Three quarks of masses 2, 3 and 15 with linear forces alone

In the 3D continuum (ħ = 1), with no exchange symmetry imposed, H = p₁²/4 + p₂²/6 + p₃²/30 + Σ rᵢⱼ. Bound the lowest energy E at zero total momentum.

Final and intermediate bounds are rounded outwards (lower ones down, upper ones up), with their coefficients rounded in the safe direction. Gaps come from the printed numbers.

1. Sharing the kinetic energy. Each of these momenta is conjugate to its pair's separation, and is squared using p₁ + p₂ + p₃ = 0:
k₁₂ = 0.57p₁ − 0.43p₂, k₁₂² = 0.57p₁² + 0.43p₂² − 0.2451p₃²
k₁₃ = 3p₁/4 − p₃/4, k₁₃² = 3p₁²/4 − 3p₂²/16 + p₃²/4
k₂₃ = 2p₂/3 − p₃/3, k₂₃² = −2p₁²/9 + 2p₂²/3 + p₃²/3
The kinetic energy is at least 0.248k₁₂² + 0.186k₁₃² + 0.142k₂₃², term by term:
p₁²: 0.57·0.248 + (3/4)·0.186 − (2/9)·0.142 ≤ 1/4
p₂²: 0.43·0.248 − (3/16)·0.186 + (2/3)·0.142 ≤ 1/6
p₃²: −0.2451·0.248 + (1/4)·0.186 + (1/3)·0.142 ≤ 1/30

2. The pairs. H is at least the sum of three pair Hamiltonians, each its ak² plus its potential. If φu > 0 and Q = r(h − ε)(φu)/φ ≥ 0, then h ≥ ε, by Barta's inequality. The polynomial u is the series solution of Q = 0, cut off and rounded down.
As 0.248 ≥ 1/4.04, pair 12 is at least h/4.04, with h = −∇² + 4.04r.
ε = 5.77, φ = exp(−3.1r): Q = −ru″ − (2 − 6.2r)u′ + (6.2 − 15.38r + 4.04r²)u.
Then u = 1 + 3.1r + 3.84r² + 2.31r³ gives Q ≥ 0.02r + 0.066r² + 10.75r³ − 20.02r⁴ + 9.332r⁵ ≥ 0, as 20.02² ≤ 4·10.75·9.332.
As 0.186 ≥ 1/5.38, pair 13 is at least h/5.38, with h = −∇² + 5.38r.
ε = 6.98, φ = exp(−3.4r): Q = −ru″ − (2 − 6.8r)u′ + (6.8 − 18.54r + 5.38r²)u.
Then u = 1 + 3.4r + 4.61r² + 3.03r³ gives Q ≥ 0.04r + 0.028r² + 15.23r³ − 31.38r⁴ + 16.30r⁵ ≥ 0, as 31.38² ≤ 4·15.23·16.30.
As 0.142 ≥ 1/7.05, pair 23 is at least h/7.05, with h = −∇² + 7.05r.
ε = 8.36, φ = exp(−3.7r): Q = −ru″ − (2 − 7.4r)u′ + (7.4 − 22.05r + 7.05r²)u.
Then u = 1 + 3.7r + 5.45r² + 3.87r³ gives Q ≥ 0.01r + 0.015r² + 20.46r³ − 46.92r⁴ + 27.28r⁵ ≥ 0, as 46.92² ≤ 4·20.46·27.28.
So E ≥ 5.77/4.04 + 6.98/5.38 + 8.36/7.05 ≥ 3.911.

3. A Gaussian. Take ψ = exp(−(2r₁₂² + 4r₁₃² + 5r₂₃²)/2), and read its coefficients as conductances, with Laplacian
L = [6, −2, −4; −2, 7, −5; −4, −5, 9].
With node 3 grounded, its inverse is [7, 2; 2, 6]/38.
The resistances Rᵢⱼ are 9 (12), 7 (13) and 6 (23), over 38. Each component of rᵢⱼ has the variance Rᵢⱼ/2, so ⟨r⟩ = 2√(R/π) and ⟨1/r⟩ = 2/√(πR), while ⟨pᵢ²⟩ = 3Lᵢᵢ/2. The kinetic energy is (3/4)(6/2 + 7/3 + 9/15) = 4.45, and Σ⟨r⟩ = 2(√9 + √7 + √6)/√(38π) ≤ 1.4819.

4. The upper bound. Stretching that state by t gives ⟨H⟩ ≤ 4.45/t² + 1.4819t. At t = 1.8, E ≤ 4.041.

Result: 3.911 ≤ E ≤ 4.041. The gap is 9.5% of the trial state's kinetic energy, 4.45/1.8² ≈ 1.37. Exact pair levels, which guided each ε, would give 4.022, and a basis of Gaussians gives 4.031 (both uncertified).

Second case. With no exchange symmetry imposed, H = p₁²/4 + p₂²/6 + p₃²/30 + Σ (rᵢⱼ − 0.4/rᵢⱼ).

1. Sharing the kinetic energy.
k₁₂ = 0.6p₁ − 0.4p₂, k₁₂² = 0.6p₁² + 0.4p₂² − 0.24p₃²
k₁₃ = 3p₁/4 − p₃/4, k₁₃² = 3p₁²/4 − 3p₂²/16 + p₃²/4
k₂₃ = 2p₂/3 − p₃/3, k₂₃² = −2p₁²/9 + 2p₂²/3 + p₃²/3
The kinetic energy is at least 0.251k₁₂² + 0.176k₁₃² + 0.148k₂₃², term by term:
p₁²: 0.6·0.251 + (3/4)·0.176 − (2/9)·0.148 ≤ 1/4
p₂²: 0.4·0.251 − (3/16)·0.176 + (2/3)·0.148 ≤ 1/6
p₃²: −0.24·0.251 + (1/4)·0.176 + (1/3)·0.148 ≤ 1/30

2. The pairs.
As 0.251 ≥ 1/3.99, pair 12 is at least h/3.99, with h = −∇² − 1.596/r + 3.99r.
ε = 3.41, φ = exp(−3.4r): Q = −ru″ − (2 − 6.8r)u′ + (5.204 − 14.97r + 3.99r²)u.
Then u = 1 + 2.602r + 2.710r² + 1.333r³ gives Q ≥ 0.004408r + 0.0009r² + 3.9434r³ − 9.1422r⁴ + 5.3186r⁵ ≥ 0, as 9.1422² ≤ 4·3.9434·5.3186.
As 0.176 ≥ 1/5.69, pair 13 is at least h/5.69, with h = −∇² − 2.276/r + 5.69r.
ε = 3.38, φ = exp(−4r): Q = −ru″ − (2 − 8r)u′ + (5.724 − 19.38r + 5.69r²)u.
Then u = 1 + 2.86r + 3.31r² + 1.84r³ gives Q ≥ 0.004 + 0.01064r + 0.08964r² + 6.817r³ − 16.83r⁴ + 10.46r⁵ ≥ 0, as 16.83² ≤ 4·6.817·10.46.
As 0.148 ≥ 1/6.76, pair 23 is at least h/6.76, with h = −∇² − 2.704/r + 6.76r.
ε = 3.05, φ = exp(−3.7r): Q = −ru″ − (2 − 7.4r)u′ + (4.696 − 16.74r + 6.76r²)u.
Then u = 1 + 2.348r + 1.943r² gives Q ≥ 0.003408r + 5.3352r² − 16.654r³ + 13.134r⁴ ≥ 0, as 16.654² ≤ 4·5.3352·13.134.
So E ≥ 3.41/3.99 + 3.38/5.69 + 3.05/6.76 ≥ 1.899.

3. A Gaussian. Take ψ = exp(−(r₁₂² + 2r₁₃² + 3r₂₃²)/2), and read its coefficients as conductances, with Laplacian
L = [3, −1, −2; −1, 4, −3; −2, −3, 5].
With node 3 grounded, its inverse is [4, 1; 1, 3]/11.
The resistances Rᵢⱼ are 5 (12), 4 (13) and 3 (23), over 11. The kinetic energy is (3/4)(3/2 + 4/3 + 5/15) = 19/8, Σ⟨1/r⟩ = 2√(11/π)·(1/√5 + 1/√4 + 1/√3) ≥ 5.7055, and Σ⟨r⟩ = 2(√5 + √4 + √3)/√(11π) ≤ 2.0305.

4. The upper bound. Stretching that state by t gives ⟨H⟩ ≤ 19/(8t²) + 2.0305t − 2.2822/t. At t = 1.05, E ≤ 2.113.

Result: 1.899 ≤ E ≤ 2.113. The gap is 10.0% of the trial state's kinetic energy, (19/8)/1.05² ≈ 2.15. Exact pair levels would give 1.977, and a basis of Gaussians gives 2.023 (both uncertified).